Closed-form bounds for a C₂₂H₁₆ hydrocarbon with four hexagons in the Hubbard model

The molecule is C₂₂H₁₆, with the SMILES C=C1C=CC2=C3C=CC=CC3=CC(=CC3=CC=CC=C3)C2=C1. Its 22 carbons, numbered in that order, have one π orbital each, and the 25 bonds are 1–2–…–20, 21–22, 2–22, 5–21, 6–11, 13–21 and 15–20. The Hamiltonian is H = −t Σ hᵢⱼ + U Σ nᵢ↑nᵢ↓, where hᵢⱼ = Σσ (c†ᵢσ cⱼσ + h.c.) hops along a bond. Here t = 1 and U = 8, so energies are in units of t.

We bracket E₀, the lowest energy of this finite lattice model with 22 π electrons, from the bond graph and its spectrum. Working figures are rounded, while bounds come from interval arithmetic.

Bounds are rounded outwards (lower ones down, upper ones up), and working figures to the nearest. Gaps and percentages come from the printed bounds, and a percentage after “at least” is rounded down.

The graph is bipartite, with the 11 atoms 1, 3, 5, 7, 9, 11, 13, 15, 17, 19 and 22 on one sublattice and 11 on the other, so by Lieb's theorem the ground state has spin 0. Its adjacency matrix A has no zero eigenvalues, and the eigenvalues are ±x, where y = x² solves y¹¹ − 25y¹⁰ + 265y⁹ − … − 4 = 0. So x = 2.4928, 2.1389, 2.0179, 1.7122, 1.4434, 1.2526, 1.1278, 1, 0.8876, 0.6984 and 0.0859. Dropping the repulsion gives E₀ ≥ −2Σx ≥ −29.716.

At half filling the repulsion equals 4Σ(nᵢ − 1)². Give each atom all of its repulsion and half of each hop. Its d neighbours act as one orbital with hopping √d/2, so that star's lowest energy is 2 − √(4 + d). With one of degree 1, 14 of degree 2 and seven of degree 3, E₀ ≥ −0.2361 − 14×0.4495 − 7×0.6458 = −11.0497.

Langer and Mattis's bound splits H − 44 by spin, into two copies of Tσ + 2Σsᵢ(nᵢσ − ½), where Tσ is one spin's hopping and sᵢ = 2nᵢ,−σ − 1 = ±1 is conserved. With s the diagonal matrix of those signs, each is at least −½tr√(A² + 4 − 2(As + sA)). Changing sign on one sublattice reverses only the last term, so by concavity it can be dropped:
E₀ ≥ 44 − tr√(A² + 4) ≈ 44 − 2(3.1959 + 2.9283 + 2.8411 + 2.6328 + 2.4665 + 2.3599 + 2.2961 + 2.2361 + 2.1881 + 2.1184 + 2.0018) = −10.5300, and the certified bound is E₀ ≥ −10.531.

Counting closed walks avoids the eigenvalues. From tr A² = 50, Jensen's inequality gives E₀ ≥ 44 − 22√(25/11 + 4) ≥ −11.100. The graph has 25 bonds, 35 two-bond paths, 48 three-bond paths, seven three-armed stars and four 6-cycles, so tr A⁴ = 2×25 + 4×35 = 190 and tr A⁶ = 2×25 + 12×35 + 6×48 + 12×7 + 12×4 = 890. The Gauss rule with these moments of y = x² has nodes at the roots of y² − 6y + 5, 1.000 and 5.000, with weights 15.000 and 7.000. It can only overestimate √(y + 4), whose fourth derivative is negative, so E₀ ≥ −10.542, which recovers 98% of the 0.569 that Jensen lost.

For upper bounds, let the two spins fill the negative levels of −A with opposite staggered potentials ±Δ. At Δ = 3.7, with ω = √(x² + Δ²), each eigenvalue ±x contributes −x²/ω to the hopping energy and Δ/ω to the total staggered moment.

x | eigenvalues | ω | x²/ω | Δ/ω
2.4928 | 2 | 4.4614 | 1.3928 | 0.8293
2.1389 | 2 | 4.2737 | 1.0705 | 0.8658
2.0179 | 2 | 4.2145 | 0.9662 | 0.8779
1.7122 | 2 | 4.0770 | 0.7191 | 0.9075
1.4434 | 2 | 3.9716 | 0.5246 | 0.9316
1.2526 | 2 | 3.9063 | 0.4017 | 0.9472
1.1278 | 2 | 3.8681 | 0.3288 | 0.9565
1.0000 | 2 | 3.8328 | 0.2609 | 0.9654
0.8876 | 2 | 3.8050 | 0.2071 | 0.9724
0.6984 | 2 | 3.7653 | 0.1295 | 0.9827
0.0859 | 2 | 3.7010 | 0.0020 | 0.9997

The hopping energy is −12.0064, and the moment per atom is m = 0.93055. Each atom's double occupancy is (1 − mᵢ²)/4, and uneven moments only lower the total, so this spin-density wave's repulsion is at most 44(1 − m²) ≈ 5.8994, and E₀ ≤ −6.107. A self-consistent unrestricted determinant reaches −6.117, with |n↑ − n↓| = 0.97 (1), 0.94 (3, 4, 7, 8, 9, 10, 12, 14, 16, 17, 18, 19, 20, 22) and 0.91 (2, 5, 6, 11, 13, 15, 21) on the atoms in brackets.

A product of singlets puts the six-electron ground state on the hexagons {2, 3, 4, 5, 21, 22}, {6, 7, 8, 9, 10, 11} and {15, 16, 17, 18, 19, 20} (at most −2.0481 each) and the two-electron one on 13–14 (4 − √20 = −0.4721), and leaves one electron on each of atoms 1 and 12. The other six bonds average to zero, so E₀ ≤ −6.616.

With the product of singlets, −10.531 ≤ E₀ ≤ −6.616, a gap of 59% of that state's binding energy from separate atoms. A matrix-product state of bond dimension 200 reaches −7.855, so at least 31% of that gap is on the upper side. Redoing the closed-form constructions at other U, with Δ retuned (to 0, the free determinant, for U ≤ 1), gives:

U | E₀ ≥ | ≤ spin-density wave | ≤ product of singlets | gap to the best of these
0.5 | −27.220 | −26.965 | −23.591 | 0.95%
1 | −25.058 | −24.215 | −21.364 | 3.5%
2 | −21.430 | −18.873 | −17.464 | 14%
4 | −16.246 | −11.480 | −11.834 | 37%
16 | −5.925 | −3.106 | −3.427 | 73%